Is the CCSD density matrix that of any state? H₂BO⁻ with B–O at 2.2 Å, (10e, 9o)

The model geometry is planar C2v, with these bond lengths in Å: B–O 1.28; each B–H 1.28. Angle: H1–B–H2 111°. From there B–O is set to 2.2 Å, the pieces moving rigidly. H is the Coulomb Hamiltonian of 10 electrons in the 9 natural orbitals of a ¹A₁ CASSCF/def2-SVP solution, with 3 inner orbitals (2 a₁, 1 b₂) kept full. This finite model is defined by its integrals in double precision, and its lower bounds say nothing about the continuum.

Orbitals (C2v labels; main atomic weights; outer means beyond the valence shells):
1 (a₁): σ(B–H); H 1s 51%, B 2s 39%
2 (a₁): O 2s
3 (b₂): O 2p
4 (a₁): σ(B–O); O 2p 63%, B 2p 25%
5 (b₁): π(B–O); O 2p 76%, B 2p 23%
6 (b₁): π*(B–O); B 2p 66%, O 2p 24%, non-valence 10%
7 (a₁): σ*(B–O); B 2p 38%, O 2p 35%
8 (b₂): outer O p
9 (a₁): outer O s

The determinant Φ with occupations |222220000⟩ lies at −100.3554 hartree. E is H's lowest singlet eigenvalue, in millihartree (mEh) from there, and −E will be called the correlation energy. Which positivity conditions do the CCSD moments break, and does that take the CCSD energy below E?

Energy bounds are rounded outwards (lower ones down, upper ones up), and the Hartree–Fock, MP2, CCSD and CCSD(T) energies towards E. The bounds' gaps, and the percentages that follow, come from the printed numbers.

⟨H⟩ is linear in the one- and two-electron density matrices (the moments), so its minimum under conditions that every state obeys is a lower bound, here certified in interval arithmetic. The minimizing moments are called the optimum. With annihilators a, occupations n = a†a and their total N, ⟨B†B⟩ ≥ 0 for any linear combination B of monomials aa (D), a†a† (Q) or a†a (G). For aaa (T1) or a†aa (T2), the three-electron terms cancel in ⟨B†B + BB†⟩ ≥ 0. The moments are spin-invariant, and obey the sum rules ⟨X(N − 10)⟩ = ⟨XS_z⟩ = 0 for X = 1 or a†a.

Full CI (1,436 ¹A₁ functions) gives a state Ψ with the leading weights |222220000⟩ 0.852, |222202000⟩ 0.040, |222111100⟩ 0.039, |222020200⟩ 0.031, |221211010⟩ 0.0047, |222002200⟩ 0.0045. Ψ proves E ≤ −206.71 and is numerically exact, so a lower bound's gap to that is its own slack. MP2, CCSD (iterated from the CISD amplitudes) and CCSD(T) are floating-point values for the same H, on the restricted Hartree–Fock solution that Φ relaxes to. Its HOMO–LUMO gap is 0.46 hartree. In mEh from Φ, it lies at −17.63, MP2 at −172.61, CCSD at −199.48 and CCSD(T) at −207.15.

The CCSD moments are symmetrized matrix elements between its left (Λ) and right states. They obey the sum rules and give its energy, but since the two states differ, squares need not be positive. Like the optima, they are uncertified. In this selection, n with no arrow counts both spins, and S is an orbital's spin.
rounded mean of | Ψ | CCSD | DQG+T1+T2 | DQG
n₁ | 1.998 | 1.998 | 1.998 | 1.995
n₂ | 1.988 | 1.988 | 1.988 | 1.984
n₃ | 1.975 | 1.976 | 1.974 | 1.968
n₄ | 1.873 | 1.881 | 1.864 | 1.853
n₅ | 1.850 | 1.895 | 1.844 | 1.830
n₆ | 0.151 | 0.106 | 0.158 | 0.172
n₇ | 0.130 | 0.122 | 0.139 | 0.156
n₈ | 0.024 | 0.023 | 0.024 | 0.028
n₉ | 0.011 | 0.011 | 0.012 | 0.016
a†₆↑a†₆↓a₅↓a₅↑ | −0.202 | −0.163 | −0.203 | −0.210
a†₇↑a†₇↓a₄↓a₄↑ | −0.182 | −0.180 | −0.187 | −0.193
a†₈↑a†₈↓a₃↓a₃↑ | −0.063 | −0.062 | −0.064 | −0.067
S₄·S₇ | −0.024 | −0.021 | −0.022 | −0.031
S₅·S₆ | −0.022 | −0.022 | −0.023 | −0.025

An eigenvalue is the least value of a condition's mean square over B with coefficients of norm 1. For the CCSD moments:
condition | eigenvalue | its operator B
D | −0.0026 | 0.95 a₆↓a₆↑ − 0.26 a₇↓a₇↑ + 0.16 a₅↓a₅↑ + …
Q | −0.0026 | 0.96 a†₅↑a†₅↓ − 0.23 a†₄↑a†₄↓ + 0.16 a†₆↑a†₆↓ + …
G | −0.0036 | 0.55 a†₅↑a₆↑ + 0.55 a†₅↓a₆↓ + 0.41 a†₄↑a₇↑ + 0.41 a†₄↓a₇↓ + 0.11 a†₃↑a₈↑ + …
T1 | −0.0026 | 0.95 a₆↓a₆↑a₁↑ − 0.25 a₇↓a₇↑a₁↑ + 0.16 a₅↓a₅↑a₁↑ + …
T2 | −0.0063 | 0.50 n₆↑a₅↑ + 0.30 a†₄↓a₇↓a₅↑ + 0.30 n₆↓a₅↑ + 0.27 a†₄↑a₇↑a₅↑ + 0.27 a†₅↓a₆↓a₅↑ + …

CCSD violates D, for example on orbitals 5 [π(B–O)] and 6 [π*(B–O)]. Take B₁ = a₅↓a₅↑ and B₂ = a₆↓a₆↑.
rounded mean of | Ψ | CCSD
B₁†B₁ = n₅↑n₅↓ | 0.9005 | 0.9222
B₂†B₂ = n₆↑n₆↓ | 0.0509 | 0.0276
B₁†B₂ = a†₅↑a†₅↓a₆↓a₆↑ | −0.2021 | −0.1626
In the last column the cross term's size exceeds the Cauchy–Schwarz limit √(0.9222×0.0276) = 0.1595. For B = B₁ + 6B₂, ⟨B†B⟩ = 0.9222 + 36×0.0276 − 12×0.1626 = −0.0354, against 0.3077 in Ψ.

CCSD violates Q, for example on orbitals 5 [π(B–O)] and 6 [π*(B–O)]. Take B₁ = a†₆↑a†₆↓ and B₂ = a†₅↑a†₅↓.
rounded mean of | Ψ | CCSD
B₁†B₁ = (1−n₆↑)(1−n₆↓) = 1 − n₆↑ − n₆↓ + n₆↑n₆↓ | 0.9000 | 0.9218
B₂†B₂ = (1−n₅↑)(1−n₅↓) = 1 − n₅↑ − n₅↓ + n₅↑n₅↓ | 0.0504 | 0.0272
B₁†B₂ = a₆↓a₆↑a†₅↑a†₅↓ = a†₅↑a†₅↓a₆↓a₆↑ | −0.2021 | −0.1626
In the last column the cross term's size exceeds the Cauchy–Schwarz limit √(0.9218×0.0272) = 0.1583. For B = B₁ + 5B₂, ⟨B†B⟩ = 0.9218 + 25×0.0272 − 10×0.1626 = −0.0242, against 0.1390 in Ψ.

CCSD violates G, for example on orbitals 4 [σ(B–O)], 5 [π(B–O)], 6 [π*(B–O)] and 7 [σ*(B–O)]. Take B₁ = a†₆↑a₅↓, B₂ = a†₄↑a₇↓ and B₃ = a†₅↑a₆↓.
rounded mean of | Ψ | CCSD
B₁†B₁ = n₅↓(1−n₆↑) = n₅↓ − n₅↓n₆↑ | 0.9038 | 0.9258
B₂†B₂ = (1−n₄↑)n₇↓ = n₇↓ − n₄↑n₇↓ | 0.0425 | 0.0394
B₃†B₃ = (1−n₅↑)n₆↓ = n₆↓ − n₅↑n₆↓ | 0.0542 | 0.0312
B₁†B₂ = a†₅↓a₆↑a†₄↑a₇↓ = −a†₄↑a†₅↓a₇↓a₆↑ | −0.0642 | −0.0671
B₁†B₃ = a†₅↓a₆↑a†₅↑a₆↓ = −a†₅↑a†₅↓a₆↓a₆↑ | 0.2021 | 0.1626
B₂†B₃ = a†₇↓a₄↑a†₅↑a₆↓ = −a†₅↑a†₇↓a₆↓a₄↑ | −0.0249 | −0.0245
For B = B₁ − 2B₂ − 6B₃, the last column gives ⟨B†B⟩ = 0.9258 + 4×0.0394 + 36×0.0312 + 4×0.0671 − 12×0.1626 − 24×0.0245 = −0.0642, against 0.2590 in Ψ.

CCSD violates T1, for example on orbitals 1 [σ(B–H)], 5 [π(B–O)] and 6 [π*(B–O)]. Take B₁ = a₅↓a₅↑a₁↑ and B₂ = a₆↓a₆↑a₁↑ (braces are anticommutators).
rounded mean of | Ψ | CCSD
{B₁†, B₁} = n₁↑n₅↑n₅↓ + (1−n₁↑)(1−n₅↑)(1−n₅↓) = 1 − n₁↑ − n₅↑ − n₅↓ + n₁↑n₅↑ + n₁↑n₅↓ + n₅↑n₅↓ | 0.9000 | 0.9217
{B₂†, B₂} = n₁↑n₆↑n₆↓ + (1−n₁↑)(1−n₆↑)(1−n₆↓) | 0.0505 | 0.0272
{B₁†, B₂} = [n₁↑ + (1−n₁↑)]a†₅↑a†₅↓a₆↓a₆↑ = a†₅↑a†₅↓a₆↓a₆↑ | −0.2021 | −0.1626
In the last column the cross term's size exceeds the Cauchy–Schwarz limit √(0.9217×0.0272) = 0.1583. For B = B₁ + 5B₂, ⟨B†B + BB†⟩ = 0.9217 + 25×0.0272 − 10×0.1626 = −0.0243, against 0.1415 in Ψ.

CCSD violates T2, for example on orbitals 1 [σ(B–H)], 4 [σ(B–O)], 5 [π(B–O)], 6 [π*(B–O)] and 7 [σ*(B–O)]. Take B₁ = a†₆↓a₅↑a₁↑, B₂ = a†₄↓a₇↑a₁↑ and B₃ = a†₅↓a₆↑a₁↑.
rounded mean of | Ψ | CCSD
{B₁†, B₁} = n₁↑n₅↑(1−n₆↓) + (1−n₁↑)(1−n₅↑)n₆↓ = n₆↓ + n₁↑n₅↑ − n₁↑n₆↓ − n₅↑n₆↓ | 0.9036 | 0.9257
{B₂†, B₂} = n₁↑(1−n₄↓)n₇↑ + (1−n₁↑)n₄↓(1−n₇↑) | 0.0428 | 0.0398
{B₃†, B₃} = n₁↑(1−n₅↓)n₆↑ + (1−n₁↑)n₅↓(1−n₆↑) | 0.0542 | 0.0312
{B₁†, B₂} = −[n₁↑ + (1−n₁↑)]a†₄↓a†₅↑a₇↑a₆↓ = −a†₄↓a†₅↑a₇↑a₆↓ | −0.0642 | −0.0671
{B₁†, B₃} = −[n₁↑ + (1−n₁↑)]a†₅↑a†₅↓a₆↓a₆↑ = −a†₅↑a†₅↓a₆↓a₆↑ | 0.2021 | 0.1626
{B₂†, B₃} = −[n₁↑ + (1−n₁↑)]a†₅↓a†₇↑a₆↑a₄↓ = −a†₅↓a†₇↑a₆↑a₄↓ | −0.0249 | −0.0245
For B = B₁ − 2B₂ − 6B₃, the last column gives ⟨B†B + BB†⟩ = 0.9257 + 4×0.0398 + 36×0.0312 + 4×0.0671 − 12×0.1626 − 24×0.0245 = −0.0627, against 0.2600 in Ψ.

The lower bounds L are:
conditions | L | gap over −E | seconds
DQ | −1374.70 | 565% | 0.1
DQG | −226.96 | 9.8% | 0.2
DQG+T1 | −218.81 | 5.9% | 0.5
DQG+T1+T2 | −209.53 | 1.4% | 3.7
Each comes with an identity ⟨H⟩ − L = a sum of squares, which holds for any moments that obey the sum rules. Split by condition, the certificates found give, in mEh:
certificate | moments | D | Q | G | T1 | T2 | rounding | ⟨H⟩ − L
DQ | Ψ | 329.80 | 838.19 | – | – | – | 0.00 | 1167.99
DQ | CCSD | 329.40 | 845.82 | – | – | – | 0.00 | 1175.22
DQG | Ψ | 2.32 | 2.57 | 15.36 | – | – | 0.00 | 20.25
DQG | CCSD | 2.09 | 2.99 | 22.40 | – | – | 0.00 | 27.48
DQG+T1 | Ψ | 0.54 | 1.34 | 6.06 | 4.15 | – | 0.01 | 12.10
DQG+T1 | CCSD | 0.43 | 1.60 | 14.01 | 3.29 | – | 0.00 | 19.33
DQG+T1+T2 | Ψ | 0.00 | 0.03 | 0.19 | 0.05 | 2.55 | 0.00 | 2.82
DQG+T1+T2 | CCSD | 0.00 | 0.07 | 1.47 | 0.06 | 8.46 | −0.01 | 10.05

CCSD is at least 7.23 mEh above E (about 3.5% of −E), although no state has its moments. CCSD(T) lies within the last pair of printed bounds, which do not say on which side of E it is. MP2 is at least 34.10 mEh above E (about 16% of −E).